Error bounds on the occupation of 3π in HCCNa

HCCNa is linear, in the order H–C–C′–Na along z. It has C–H = 1.08 Å, C–C′ = 1.23 Å and C′–Na = 2.21 Å. Ĥ is the Coulomb Hamiltonian of 10 electrons (14 more are frozen) in 9 orbitals: 6σ² 7σ² 8σ² 2π⁴ of Hartree–Fock (RHF) in cc-pVDZ, and the span of their 4 most occupied MP2 natural virtuals. Its rounded integrals define a finite-basis problem, not the continuum one. Energies are in mEh, with totals counted from E(RHF) = −238.098 Eh. The Fock levels are 6σ −911 (48% on C), 7σ −634 (56% on C), 8σ −379 (78% on C′), 2π −298 (53% on C), 3π 404 (53% on C′), 9σ 532 and 10σ 851 (50% on C). Percentages are uncertified weights of orbitals on atoms and, below, of vectors in excitations i → a of the RHF determinant (only the largest are listed).

ψ is the lowest of 1436 ¹A₁ states (in C₂v), and A is the occupation of 3π, the number of electrons in that shell. Operators are projected on these states. Enclose ⟨A⟩ in ψ from the means E, a and standard deviations σ, Δ of Ĥ, A in trial states φ: configuration interaction truncated by excitation rank. A sharp floor under the second level may be used. Bounds are rounded outwards. Widths are taken from the printed bounds; other table entries, intermediate steps and diagnostics use unrounded values.

As an exception, ratios quoted in the text come from the printed numbers. Bounds on sin θ are rounded up, and the worst-case cos θ down.

The one-electron matrix of A has the rounded eigenvalues 0 (×7), 1 (×2). Filling the unrounded ones from either end with 5 pairs gives A₋ = 0 ≤ A ≤ A₊ = 4. The determinant is an eigenstate of A, with Δ = 0, and its σ² = 440² is 37% 2π² → 3π², 20% 6σ 2π → 3π 10σ and 7.9% 8σ 2π → 3π 10σ. The second ¹A₁ level (96% 2π → 3π), rounded down, is β = 244. A verified Cholesky factorization of Ĥ − β plus a rank-one term proves that only ψ lies below it (this step needs the whole matrix, and is not timed below).

Write ψ = φ cos θ + χ sin θ, with χ ⊥ φ. Any admixture of levels above β adds to the spread of φ's energy, so (Temple, Eckart) tan θ ≤ σ/(β − E), which for CISD is 155.3/(244 + 107.7): at worst, sin θ = 0.4040 and cos θ = 0.9147. If B ⪰ 0 has mean b in φ, Cauchy–Schwarz gives ⟨B⟩ ≥ ⟨ψ|B|φ⟩²/b ≥ (b cos θ − Δ sin θ)²/b for a positive bracket (Weinhold). Here a = 0.098 and Δ = 0.4149. For B = A the bracket is 0.098×0.9147 − 0.4149×0.4040 = −0.078, which adds nothing to A₋. For B = 4 − A the bracket is 3.902×0.9147 − 0.4149×0.4040 = 3.402, so ⟨A⟩ ≤ 4 − 3.402²/3.902 ≈ 1.04.

The same steps for each trial state, with the milliseconds taken to find it, give:
φ | dimension | ms | E | σ | a | Δ | sin θ ≤ | lower | upper
RHF | 1 | <0.1 | 0.0 | 440 | 0.000 | 0 | 0.875 | A₋ | 3.07
CISD | 78 | 0.5 | −107.7 | 155 | 0.098 | 0.415 | 0.404 | A₋ | 1.04
CISDT | 298 | 4 | −108.5 | 148 | 0.100 | 0.420 | 0.389 | A₋ | 0.99
CISDTQ | 751 | 39 | −116.2 | 33.1 | 0.123 | 0.474 | 0.0916 | 0.05 | 0.25
CISDTQ5 | 1163 | 170 | −116.3 | 29.0 | 0.123 | 0.475 | 0.0803 | 0.05 | 0.23
CISDTQ56 | 1380 | 280 | −116.5 | 3.15 | 0.124 | 0.478 | 0.00875 | 0.116 | 0.133

The width at CISDTQ56 is 14% of 0.124, the distance from RHF's 0 to the uncertified true 0.124.

Diagonalization (uncertified) gives E₀ = −116.49 and ⟨A⟩ = 0.1243, and locates the slack. For some of the trial states, the table compares the bound on sin θ that an exact E₀ would allow with the true value, and then shows what the error χ is made of and how much it changes ⟨A⟩:
φ | E − E₀ | Eckart's √((E − E₀)/(β − E₀)) | true sin θ | χ | cosine of χ and (A − a)φ | linear term, sin 2θ ⟨χ, Aφ⟩ | ⟨A⟩ − a
CISD | 8.7 | 0.16 | 0.063 | 77% quadruples | 0.31 | 0.016 | 0.026
CISDT | 7.9 | 0.15 | 0.060 | 87% quadruples | 0.29 | 0.015 | 0.024
CISDTQ | 0.27 | 0.028 | 0.0087 | 68% 6-fold excitations | 0.12 | 0.0010 | 0.0013
CISDTQ5 | 0.20 | 0.024 | 0.0074 | 94% 6-fold excitations | 0.10 | 0.00073 | 0.00092
CISDTQ56 | 0.0019 | 0.0023 | 0.00060 | 54% 8-fold excitations | 0.015 | 8.8×10⁻⁶ | 1.0×10⁻⁵

At CISDT, the bound on sin θ is 6.5 times the truth: it allows for an error only 360 above E₀, while the root-mean-square excitation is 2490. For CISDT, (A − a)φ is 93% doubles and χ mainly quadruples, and taking the two as parallel overstates the linear term 3.4-fold.

With CISDTQ56's sin θ ≤ 0.00875, other observables are bounded too:
observable | range | RHF | a | Δ | lower | upper
dipole moment μ_z, Σqz over all charges q, about the centre of nuclear charge (in D) | [−33.3, 34.7] | 7.91 | 7.75 | 6.20 | 7.64 | 7.87
inverse-distance sum at H, Σ1/r over the active electrons, with r measured from the H nucleus (in a₀⁻¹) | [2.18, 5.29] | 4.093 | 4.094 | 0.413 | 4.086 | 4.102

Varying C′–Na, with new orbitals, CISDTQ56 gives:
C′–Na | β − E | σ | sin θ ≤ | range | a | Δ | lower | upper
1.90 Å | 356 | 3.12 | 0.00876 | [0, 4] | 0.125 | 0.480 | 0.116 | 0.134
2.21 Å | 360 | 3.15 | 0.00875 | [0, 4] | 0.124 | 0.478 | 0.116 | 0.133
2.60 Å | 363 | 3.40 | 0.00937 | [0, 4] | 0.125 | 0.477 | 0.115 | 0.135
3.00 Å | 365 | 3.68 | 0.0101 | [0, 4] | 0.125 | 0.477 | 0.115 | 0.136
3.50 Å | 366 | 3.89 | 0.0107 | [0, 4] | 0.126 | 0.477 | 0.115 | 0.137